Density-matrix bounds for H₂PNH⁺ as it twists about P–N, (6e, 6o)

The model geometry is planar Cs, with these bond lengths in Å: P–N 1.52; N–H1 1.02; P–H2 1.41; P–H3 1.40. Angles: H2–P–N 129°, H3–P–N 116°, H1–N–P 128°. Dihedral: H2–P–N–H1 0°. From there the two halves turn rigidly about P–N, until the dihedral H1–N–P–H2 is θ = 0°, 20°, 40°, 55°, 70°, 80° and 90°. At each point H is the Coulomb Hamiltonian of 6 electrons in the 6 natural orbitals of a singlet CASSCF/cc-pVDZ solution, with 9 inner orbitals kept full. This finite model is defined by its integrals in double precision, and its lower bounds say nothing about the continuum.

Orbitals at 0° (main atomic weights):
1: σ(P–H2); H2 1s 31%, P 3p 28%, P 3s 26%
2: σ(P–N); N 2p 59%, P 3p 22%
3: π(P–N); N 2p 54%, P 3p 45%
4: π*(P–N); P 3p 53%, N 2p 46%
5: σ*(P–N, P–H2); P 3s 27%, H2 1s 25%, N 2p 21%
6: σ*(P–N, P–H2); P 3p 39%, H2 1s 25%, non-valence 22%

E(θ) is H's lowest singlet eigenvalue, in millihartree (mEh) from −396.585 hartree. The correlation energy will mean its depth below the restricted Hartree–Fock solution of H that is reached from Φ, the closed-shell determinant of these orbitals with most weight in that state. How do the lower bounds hold up along this path, and do MP2 or coupled cluster fall below them?

Energy bounds are rounded outwards (lower ones down, upper ones up), and MP2, CCSD and CCSD(T) energies towards E. The bounds' gaps, and the percentages that follow, come from the printed numbers.

⟨H⟩ is linear in the one- and two-electron density matrices (the moments), so its minimum under conditions that every state obeys is a lower bound, here certified in interval arithmetic. The minimizing moments are called the optimum. With annihilators a, occupations n = a†a and their total N, ⟨B†B⟩ ≥ 0 for any linear combination B of monomials aa (D), a†a† (Q) or a†a (G). For aaa (T1) or a†aa (T2), the three-electron terms cancel in ⟨B†B + BB†⟩ ≥ 0. The moments are spin-invariant, and obey the sum rules ⟨X(N − 6)⟩ = ⟨XS_z⟩ = 0 for X = 1 or a†a.

Full CI gives the trial state Ψ, which is numerically exact, so the gaps below are the lower bounds' own slack.
θ | natural occupations | weight of Φ | correlation energy | E ≤
0° | 1.98 1.97 1.90 0.10 0.04 0.01 | 0.93 | 86.2 | −86.416
20° | 1.98 1.97 1.90 0.10 0.04 0.01 | 0.93 | 86.8 | −83.034
40° | 1.98 1.97 1.90 0.10 0.04 0.01 | 0.92 | 88.3 | −73.576
55° | 1.98 1.97 1.89 0.11 0.04 0.01 | 0.92 | 89.7 | −63.815
70° | 1.98 1.97 1.89 0.11 0.04 0.01 | 0.92 | 90.7 | −53.730
80° | 1.98 1.97 1.89 0.11 0.04 0.01 | 0.92 | 90.6 | −48.163
90° | 1.98 1.97 1.89 0.11 0.04 0.01 | 0.92 | 89.7 | −44.634

Lower bounds, with each gap as a share of the correlation energy:
θ | DQ | DQG | DQG+T1 | DQG+T1+T2
0° | −269.0 (212%) | −92.24 (6.8%) | −88.276 (2.2%) | −86.687 (0.31%)
20° | −266.1 (211%) | −88.90 (6.8%) | −84.914 (2.2%) | −83.307 (0.31%)
40° | −257.8 (209%) | −79.58 (6.8%) | −75.514 (2.2%) | −73.857 (0.32%)
55° | −249.0 (206%) | −69.98 (6.9%) | −65.812 (2.2%) | −64.105 (0.32%)
70° | −238.8 (204%) | −60.04 (7.0%) | −55.78 (2.3%) | −54.024 (0.32%)
80° | −231.3 (202%) | −54.50 (7.0%) | −50.20 (2.2%) | −48.453 (0.32%)
90° | −223.1 (199%) | −50.90 (7.0%) | −46.610 (2.2%) | −44.907 (0.30%)
mean seconds | 0.05 | 0.1 | 0.2 | 1.2

Next is the DQG optimum, uncertified. An eigenvalue is the least value of a condition's mean square over B with coefficients of norm 1 (– if above −10⁻⁵).
θ | DQG gap | largest difference from Ψ's occupations | T1 eigenvalue | T2 eigenvalue | gap closed by T1
0° | 5.824 | 0.0094 | −0.0066 | −0.0081 | 68%
20° | 5.866 | 0.0095 | −0.0067 | −0.0081 | 68%
40° | 6.004 | 0.010 | −0.0068 | −0.0083 | 68%
55° | 6.165 | 0.010 | −0.0068 | −0.0085 | 68%
70° | 6.31 | 0.010 | −0.0068 | −0.0087 | 68%
80° | 6.337 | 0.011 | −0.0068 | −0.0089 | 68%
90° | 6.266 | 0.010 | −0.0067 | −0.0090 | 68%

At 0°, Ψ has the leading weights |222000⟩ 0.928, |220200⟩ 0.037, |211110⟩ 0.011 (digits are occupations of that point's natural orbitals, in order). The DQG optimum violates T2, for example on orbitals 1 [σ(P–H2)], 2 [σ(P–N)], 3 [π(P–N)] and 5, 6 [σ*(P–N, P–H2)]. Take B₁ = a†₃↓a₅↑a₂↑ and B₂ = a†₃↓a₆↑a₁↑ (braces are anticommutators).
rounded mean of | Ψ | DQG
{B₁†, B₁} = n₂↑(1−n₃↓)n₅↑ + (1−n₂↑)n₃↓(1−n₅↑) = n₃↓ − n₂↑n₃↓ + n₂↑n₅↑ − n₃↓n₅↑ | 0.0042 | 0.0056
{B₂†, B₂} = n₁↑(1−n₃↓)n₆↑ + (1−n₁↑)n₃↓(1−n₆↑) | 0.0055 | 0.0014
{B₁†, B₂} = [(1−n₃↓) + n₃↓]a†₂↑a†₅↑a₆↑a₁↑ = a†₂↑a†₅↑a₆↑a₁↑ | −0.0041 | −0.0042
In the last column the cross term's size exceeds the Cauchy–Schwarz limit √(0.0056×0.0014) = 0.0028. For B = B₁ + 2B₂, ⟨B†B + BB†⟩ = 0.0056 + 4×0.0014 − 4×0.0042 = −0.0056, against 0.0098 in Ψ. Alone, this 2×2 block gives E ≥ −92.17, closing 1.2% of the gap.

That optimum also violates T1, for example on orbitals 3 [π(P–N)] and 4 [π*(P–N)]. For B = a₄↑a₃↓a₃↑, {B†, B} = n₃↑n₃↓n₄↑ + (1−n₃↑)(1−n₃↓)(1−n₄↑) = 1 − n₃↑ − n₃↓ − n₄↑ + n₃↑n₃↓ + n₃↑n₄↑ + n₃↓n₄↑ has the mean 0.0008 in Ψ, but −0.0011 in that optimum. Alone, this inequality gives E ≥ −92.22, closing 0.3% of the gap.

At 80°, where the DQG gap is largest in mEh, Ψ has the leading weights |222000⟩ 0.918, |220200⟩ 0.047, |211110⟩ 0.011. The DQG optimum violates T1, for example on orbitals 1 [σ(P–H2)], 3 [π(P–N)] and 4 [π*(P–N)]. Take B₁ = a₄↑a₁↓a₁↑ and B₂ = a₄↑a₃↓a₃↑.
rounded mean of | Ψ | DQG
{B₁†, B₁} = n₁↑n₁↓n₄↑ + (1−n₁↑)(1−n₁↓)(1−n₄↑) = 1 − n₁↑ − n₁↓ − n₄↑ + n₁↑n₁↓ + n₁↑n₄↑ + n₁↓n₄↑ | 0.0594 | 0.0567
{B₂†, B₂} = n₃↑n₃↓n₄↑ + (1−n₃↑)(1−n₃↓)(1−n₄↑) | 0.0007 | −0.0003
{B₁†, B₂} = [n₄↑ + (1−n₄↑)]a†₁↑a†₁↓a₃↓a₃↑ = a†₁↑a†₁↓a₃↓a₃↑ | 0.0037 | 0.0079
The last column's −0.0003 for B₂ is already impossible, and the cross term makes it worse. For B = B₁ − 5B₂, ⟨B†B + BB†⟩ = 0.0567 − 25×0.0003 − 10×0.0079 = −0.0298, against 0.0399 in Ψ. Alone, this 2×2 block gives E ≥ −54.46, closing 0.6% of the gap.

That optimum also violates T2, for example on orbitals 3 [π(P–N)], 4 [π*(P–N)] and 5 [σ*(P–N, P–H2)]. Take B₁ = a†₅↑a₄↑a₃↑ and B₂ = a†₅↓a₄↑a₃↓.
rounded mean of | Ψ | DQG
{B₁†, B₁} = n₃↑n₄↑(1−n₅↑) + (1−n₃↑)(1−n₄↑)n₅↑ = n₅↑ + n₃↑n₄↑ − n₃↑n₅↑ − n₄↑n₅↑ | 0.0028 | 0.0016
{B₂†, B₂} = n₃↓n₄↑(1−n₅↓) + (1−n₃↓)(1−n₄↑)n₅↓ | 0.0048 | 0.0015
{B₁†, B₂} = −[n₄↑ + (1−n₄↑)]a†₃↑a†₅↓a₅↑a₃↓ = −a†₃↑a†₅↓a₅↑a₃↓ | −0.0017 | −0.0034
In the last column the cross term's size exceeds the Cauchy–Schwarz limit √(0.0016×0.0015) = 0.0015. For B = B₁ + B₂, ⟨B†B + BB†⟩ = 0.0016 + 0.0015 − 2×0.0034 = −0.0037, against 0.0042 in Ψ. Alone, this 2×2 block gives E ≥ −54.47, closing 0.5% of the gap.

At 90°, Ψ has the leading weights |222000⟩ 0.918, |220200⟩ 0.048, |211110⟩ 0.0095. The DQG optimum violates T1, for example on orbitals 1 [σ(P–H2)], 3 [π(P–N)] and 4 [π*(P–N)]. Take B₁ = a₄↑a₁↓a₁↑ and B₂ = a₄↑a₃↓a₃↑.
rounded mean of | Ψ | DQG
{B₁†, B₁} = n₁↑n₁↓n₄↑ + (1−n₁↑)(1−n₁↓)(1−n₄↑) = 1 − n₁↑ − n₁↓ − n₄↑ + n₁↑n₁↓ + n₁↑n₄↑ + n₁↓n₄↑ | 0.0593 | 0.0567
{B₂†, B₂} = n₃↑n₃↓n₄↑ + (1−n₃↑)(1−n₃↓)(1−n₄↑) | 0.0007 | −0.0001
{B₁†, B₂} = [n₄↑ + (1−n₄↑)]a†₁↑a†₁↓a₃↓a₃↑ = a†₁↑a†₁↓a₃↓a₃↑ | 0.0037 | 0.0076
The last column's −0.0001 for B₂ is already impossible, and the cross term makes it worse. For B = B₁ − 5B₂, ⟨B†B + BB†⟩ = 0.0567 − 25×0.0001 − 10×0.0076 = −0.0218, against 0.0398 in Ψ. Alone, this 2×2 block gives E ≥ −50.87, closing 0.5% of the gap.

MP2, CCSD (iterated from the CISD amplitudes) and CCSD(T) are floating-point values for the same H, on the restricted Hartree–Fock solution that Φ relaxes to.
θ | HOMO–LUMO gap (hartree) | MP2 | CCSD | CCSD(T)
0° | 0.59 | −65.9 | −85.66 | −85.95
20° | 0.59 | −62.3 | −82.27 | −82.56
40° | 0.58 | −52.4 | −72.78 | −73.09
55° | 0.58 | −42.1 | −62.97 | −63.32
70° | 0.57 | −31.5 | −52.80 | −53.23
80° | 0.57 | −25.7 | −47.19 | −47.68
90° | 0.57 | −21.9 | −43.65 | −44.17
All the values shown lie above the upper bounds, and so above E.

One point's lower bound and another's upper bound enclose E(90°) − E(0°), which the trial energies put at 41.782.
conditions | at least | at most | width over that
DQG | −50.90 − (−86.416) = 35.516 | −44.634 − (−92.24) = 47.606 | 29%
DQG+T1 | −46.610 − (−86.416) = 39.806 | −44.634 − (−88.276) = 43.642 | 9.2%
DQG+T1+T2 | −44.907 − (−86.416) = 41.509 | −44.634 − (−86.687) = 42.053 | 1.3%
DQG+T1 proves that 0° is the lowest of these points in this orbital space, whereas DQG cannot rule out 20°.